Density-matrix bounds for H₂SiNH₂⁻ as the N–H1 bond stretches, (6e, 6o)

The model geometry is C1, with these bond lengths in Å: Si–N 1.85; N–H1 1.02; N–H2 1.01; Si–H3 1.57; Si–H4 1.55. Angles: H1–N–Si 115°, H2–N–Si 111°, H3–Si–N 101°, H4–Si–N 97°. Dihedrals: H1–N–Si–H3 −28°, H2–N–Si–H3 94°, H4–Si–N–H1 65°. From there N–H1 is set to r = 0.9, 1.02, 1.2, 1.5, 1.7, 2 and 2.5 Å, the pieces moving rigidly. At each point H is the Coulomb Hamiltonian of 6 electrons in the 6 natural orbitals of a singlet CASSCF/cc-pVDZ solution, with 10 inner orbitals kept full. This finite model is defined by its integrals in double precision, and its lower bounds say nothing about the continuum.

Orbitals at 1.02 Å (main atomic weights):
1: σ(Si–N, Si–H3); Si 3p 34%, H3 1s 27%, N 2p 24%
2: σ(Si–N, N–H1); N 2p 56%, Si 3p 16%
3: σ(N–H1, Si–H3); N 2p 39%, H3 1s 22%, H1 1s 22%
4: σ*(Si–N, Si–H3); Si 3p 31%, H3 1s 19%, Si 3s 13%, non-valence 11%
5: σ*(N–H1); H1 1s 47%, N 2p 31%
6: σ*(Si–N, Si–H3); Si 3p 49%, H3 1s 14%, non-valence 27%

E(r) is H's lowest singlet eigenvalue, in millihartree (mEh) from −345.672 hartree. The correlation energy will mean its depth below the restricted Hartree–Fock solution of H that is reached from Φ, the closed-shell determinant of these orbitals with most weight in that state. How do the lower bounds hold up along this path, and do MP2 or coupled cluster fall below them?

Energy bounds are rounded outwards (lower ones down, upper ones up), and MP2, CCSD and CCSD(T) energies towards E. The bounds' gaps, and the percentages that follow, come from the printed numbers.

⟨H⟩ is linear in the one- and two-electron density matrices (the moments), so its minimum under conditions that every state obeys is a lower bound, here certified in interval arithmetic. The minimizing moments are called the optimum. With annihilators a, occupations n = a†a and their total N, ⟨B†B⟩ ≥ 0 for any linear combination B of monomials aa (D), a†a† (Q) or a†a (G). For aaa (T1) or a†aa (T2), the three-electron terms cancel in ⟨B†B + BB†⟩ ≥ 0. The moments are spin-invariant, and obey the sum rules ⟨X(N − 6)⟩ = ⟨XS_z⟩ = 0 for X = 1 or a†a.

Full CI gives the trial state Ψ, which is numerically exact, so the gaps below are the lower bounds' own slack.
r | natural occupations | weight of Φ | correlation energy | E ≤
0.9 Å | 1.99 1.98 1.98 0.02 0.02 0.02 | 0.97 | 51.4 | −38.590
1.02 Å | 1.98 1.98 1.98 0.02 0.02 0.02 | 0.97 | 55.4 | −55.291
1.2 Å | 1.98 1.98 1.96 0.04 0.02 0.02 | 0.96 | 62.4 | −40.110
1.5 Å | 1.98 1.98 1.91 0.09 0.03 0.02 | 0.93 | 76.9 | 9.523
1.7 Å | 1.98 1.98 1.84 0.16 0.03 0.02 | 0.90 | 88.9 | 37.540
2 Å | 1.98 1.97 1.70 0.30 0.03 0.02 | 0.83 | 111 | 65.755
2.5 Å | 1.98 1.97 1.41 0.59 0.03 0.02 | 0.69 | 156 | 86.379

Lower bounds, with each gap as a share of the correlation energy:
r | DQ | DQG | DQG+T1 | DQG+T1+T2
0.9 Å | −122.9 (164%) | −40.107 (3.0%) | −38.897 (0.60%) | −38.643 (0.10%)
1.02 Å | −147.0 (166%) | −57.105 (3.3%) | −55.669 (0.68%) | −55.357 (0.12%)
1.2 Å | −142.6 (164%) | −42.46 (3.8%) | −40.626 (0.83%) | −40.192 (0.13%)
1.5 Å | −105.4 (149%) | 6.15 (4.4%) | 8.759 (0.99%) | 9.428 (0.12%)
1.7 Å | −82.6 (135%) | 33.46 (4.6%) | 36.612 (1.0%) | 37.438 (0.11%)
2 Å | −61.3 (114%) | 60.80 (4.5%) | 64.583 (1.1%) | 65.634 (0.11%)
2.5 Å | −54.8 (90%) | 80.88 (3.5%) | 85.040 (0.86%) | 86.229 (0.096%)
mean seconds | 0.07 | 0.1 | 0.3 | 1.7

Next is the DQG optimum, uncertified. An eigenvalue is the least value of a condition's mean square over B with coefficients of norm 1 (– if above −10⁻⁵).
r | DQG gap | largest difference from Ψ's occupations | T1 eigenvalue | T2 eigenvalue | gap closed by T1
0.9 Å | 1.517 | 0.0013 | −0.0017 | −0.0030 | 80%
1.02 Å | 1.814 | 0.0014 | −0.0023 | −0.0042 | 79%
1.2 Å | 2.35 | 0.0021 | −0.0031 | −0.0057 | 78%
1.5 Å | 3.373 | 0.0038 | −0.0041 | −0.0071 | 77%
1.7 Å | 4.08 | 0.0048 | −0.0048 | −0.0076 | 77%
2 Å | 4.955 | 0.0050 | −0.0056 | −0.0085 | 76%
2.5 Å | 5.499 | 0.0068 | −0.0066 | −0.0095 | 76%

At 1.02 Å, Ψ has the leading weights |222000⟩ 0.970, |121101⟩ 0.0037, |112101⟩ 0.0028 (digits are occupations of that point's natural orbitals, in order). The DQG optimum violates T1, for example on orbitals 1 [σ(Si–N, Si–H3)], 2 [σ(Si–N, N–H1)], 3 [σ(N–H1, Si–H3)] and 4 [σ*(Si–N, Si–H3)]. Take B₁ = a₄↑a₂↑a₁↑ and B₂ = a₄↑a₃↑a₁↑ (braces are anticommutators).
rounded mean of | Ψ | DQG
{B₁†, B₁} = n₁↑n₂↑n₄↑ + (1−n₁↑)(1−n₂↑)(1−n₄↑) = 1 − n₁↑ − n₂↑ − n₄↑ + n₁↑n₂↑ + n₁↑n₄↑ + n₂↑n₄↑ | 0.0050 | 0.0050
{B₂†, B₂} = n₁↑n₃↑n₄↑ + (1−n₁↑)(1−n₃↑)(1−n₄↑) | 0.0017 | 0.0005
{B₁†, B₂} = [n₁↑n₄↑ − (1−n₁↑)(1−n₄↑)]a†₂↑a₃↑ = −(1 − n₁↑ − n₄↑)a†₂↑a₃↑ | 0.0021 | 0.0022
In the last column the cross term's size exceeds the Cauchy–Schwarz limit √(0.0050×0.0005) = 0.0016. For B = B₁ − 2B₂, ⟨B†B + BB†⟩ = 0.0050 + 4×0.0005 − 4×0.0022 = −0.0018, against 0.0034 in Ψ. Alone, this 2×2 block gives E ≥ −57.095, closing 0.6% of the gap.

That optimum also violates T2, for example on orbitals 1 [σ(Si–N, Si–H3)], 2 [σ(Si–N, N–H1)], 3 [σ(N–H1, Si–H3)], 4 [σ*(Si–N, Si–H3)], 5 [σ*(N–H1)] and 6 [σ*(Si–N, Si–H3)]. Take B₁ = a†₂↓a₅↑a₃↑, B₂ = a†₂↓a₆↑a₁↑ and B₃ = a†₂↓a₄↑a₂↑.
rounded mean of | Ψ | DQG
{B₁†, B₁} = (1−n₂↓)n₃↑n₅↑ + n₂↓(1−n₃↑)(1−n₅↑) = n₂↓ − n₂↓n₃↑ − n₂↓n₅↑ + n₃↑n₅↑ | 0.00844 | 0.00787
{B₂†, B₂} = n₁↑(1−n₂↓)n₆↑ + (1−n₁↑)n₂↓(1−n₆↑) | 0.00586 | 0.00783
{B₃†, B₃} = n₂↑(1−n₂↓)n₄↑ + (1−n₂↑)n₂↓(1−n₄↑) | 0.00646 | 0.00410
{B₁†, B₂} = [(1−n₂↓) + n₂↓]a†₃↑a†₅↑a₆↑a₁↑ = a†₃↑a†₅↑a₆↑a₁↑ | 0.00091 | 0.00098
{B₁†, B₃} = [(1−n₂↓) + n₂↓]a†₃↑a†₅↑a₄↑a₂↑ = a†₃↑a†₅↑a₄↑a₂↑ | −0.00444 | −0.00416
{B₂†, B₃} = [(1−n₂↓) + n₂↓]a†₁↑a†₆↑a₄↑a₂↑ = a†₁↑a†₆↑a₄↑a₂↑ | 0.00336 | 0.00369
For B = B₁ − B₂ + 2B₃, the last column gives ⟨B†B + BB†⟩ = 0.00787 + 0.00783 + 4×0.00410 − 2×0.00098 − 4×0.00416 − 4×0.00369 = −0.00126, against 0.00712 in Ψ. Alone, this 3×3 block gives E ≥ −57.102, closing 0.2% of the gap.

At 2.5 Å, where the DQG gap is largest in mEh, Ψ has the leading weights |222000⟩ 0.689, |220200⟩ 0.286, |112011⟩ 0.0056. The DQG optimum violates T1, for example on orbitals 1, 2 [σ(Si–N, Si–H3)] and 5, 6 [σ*(Si–N, Si–H3)]. Take B₁ = a₆↑a₁↓a₁↑ and B₂ = a₅↑a₂↑a₁↓.
rounded mean of | Ψ | DQG
{B₁†, B₁} = n₁↑n₁↓n₆↑ + (1−n₁↑)(1−n₁↓)(1−n₆↑) = 1 − n₁↑ − n₁↓ − n₆↑ + n₁↑n₁↓ + n₁↑n₆↑ + n₁↓n₆↑ | 0.0072 | 0.0122
{B₂†, B₂} = n₁↓n₂↑n₅↑ + (1−n₁↓)(1−n₂↑)(1−n₅↑) | 0.0049 | 0.0009
{B₁†, B₂} = −[n₁↓ + (1−n₁↓)]a†₁↑a†₆↑a₅↑a₂↑ = −a†₁↑a†₆↑a₅↑a₂↑ | 0.0053 | 0.0058
In the last column the cross term's size exceeds the Cauchy–Schwarz limit √(0.0122×0.0009) = 0.0033. For B = B₁ − 2B₂, ⟨B†B + BB†⟩ = 0.0122 + 4×0.0009 − 4×0.0058 = −0.0074, against 0.0056 in Ψ. Alone, this 2×2 block gives E ≥ 81.06, closing 3.3% of the gap.

That optimum also violates T2, for example on orbitals 1 [σ(Si–N, Si–H3)], 3 [σ(N–H1)], 4 [σ*(N–H1)] and 5 [σ*(Si–N, Si–H3)]. Take B₁ = a†₁↓a₃↓a₃↑ and B₂ = a†₅↑a₄↑a₃↑.
rounded mean of | Ψ | DQG
{B₁†, B₁} = (1−n₁↓)n₃↑n₃↓ + n₁↓(1−n₃↑)(1−n₃↓) = n₁↓ − n₁↓n₃↑ − n₁↓n₃↓ + n₃↑n₃↓ | 0.2961 | 0.2950
{B₂†, B₂} = n₃↑n₄↑(1−n₅↑) + (1−n₃↑)(1−n₄↑)n₅↑ | 0.0029 | 0.0004
{B₁†, B₂} = [n₃↑ + (1−n₃↑)]a†₃↓a†₅↑a₄↑a₁↓ = a†₃↓a†₅↑a₄↑a₁↓ | −0.0133 | −0.0216
In the last column the cross term's size exceeds the Cauchy–Schwarz limit √(0.2950×0.0004) = 0.0109. For B = B₁ + 9B₂, ⟨B†B + BB†⟩ = 0.2950 + 81×0.0004 − 18×0.0216 = −0.0614, against 0.2916 in Ψ. Alone, this 2×2 block gives E ≥ 80.92, closing 0.7% of the gap.

MP2, CCSD (iterated from the CISD amplitudes) and CCSD(T) are floating-point values for the same H, on the restricted Hartree–Fock solution that Φ relaxes to. A value below a lower bound is marked with the first rung that shows it. Unmarked values lie above E.
r | HOMO–LUMO gap (hartree) | MP2 | CCSD | CCSD(T)
0.9 Å | 1.01 | −25.7 | −38.501 | −38.542
1.02 Å | 1.01 | −41.0 | −55.174 | −55.226
1.2 Å | 0.91 | −23.1 | −39.924 | −40.006
1.5 Å | 0.66 | 33.6 | 9.94 | 9.73
1.7 Å | 0.54 | 68.2 | 38.24 | 37.83
2 Å | 0.41 | 108.6 | 67.13 | 66.05
2.5 Å | 0.29 | 150.7 | 88.9 | 85.34 < DQG+T1+T2
CCSD(T) is below this H's exact energy at 2.5 Å, by at least 86.229 − 85.34 = 0.889 mEh (0.57% of the correlation energy).

One point's lower bound and another's upper bound enclose E(2.5 Å) − E(1.02 Å), which the trial energies put at 141.67.
conditions | at least | at most | width over that
DQG | 80.88 − (−55.291) = 136.171 | 86.379 − (−57.105) = 143.484 | 5.2%
DQG+T1 | 85.040 − (−55.291) = 140.331 | 86.379 − (−55.669) = 142.048 | 1.2%
DQG+T1+T2 | 86.229 − (−55.291) = 141.52 | 86.379 − (−55.357) = 141.736 | 0.15%
DQG proves that 1.02 Å is the lowest of these points in this orbital space, whereas DQ cannot rule out 0.9 Å, 1.2 Å, 1.5 Å, 1.7 Å or 2 Å.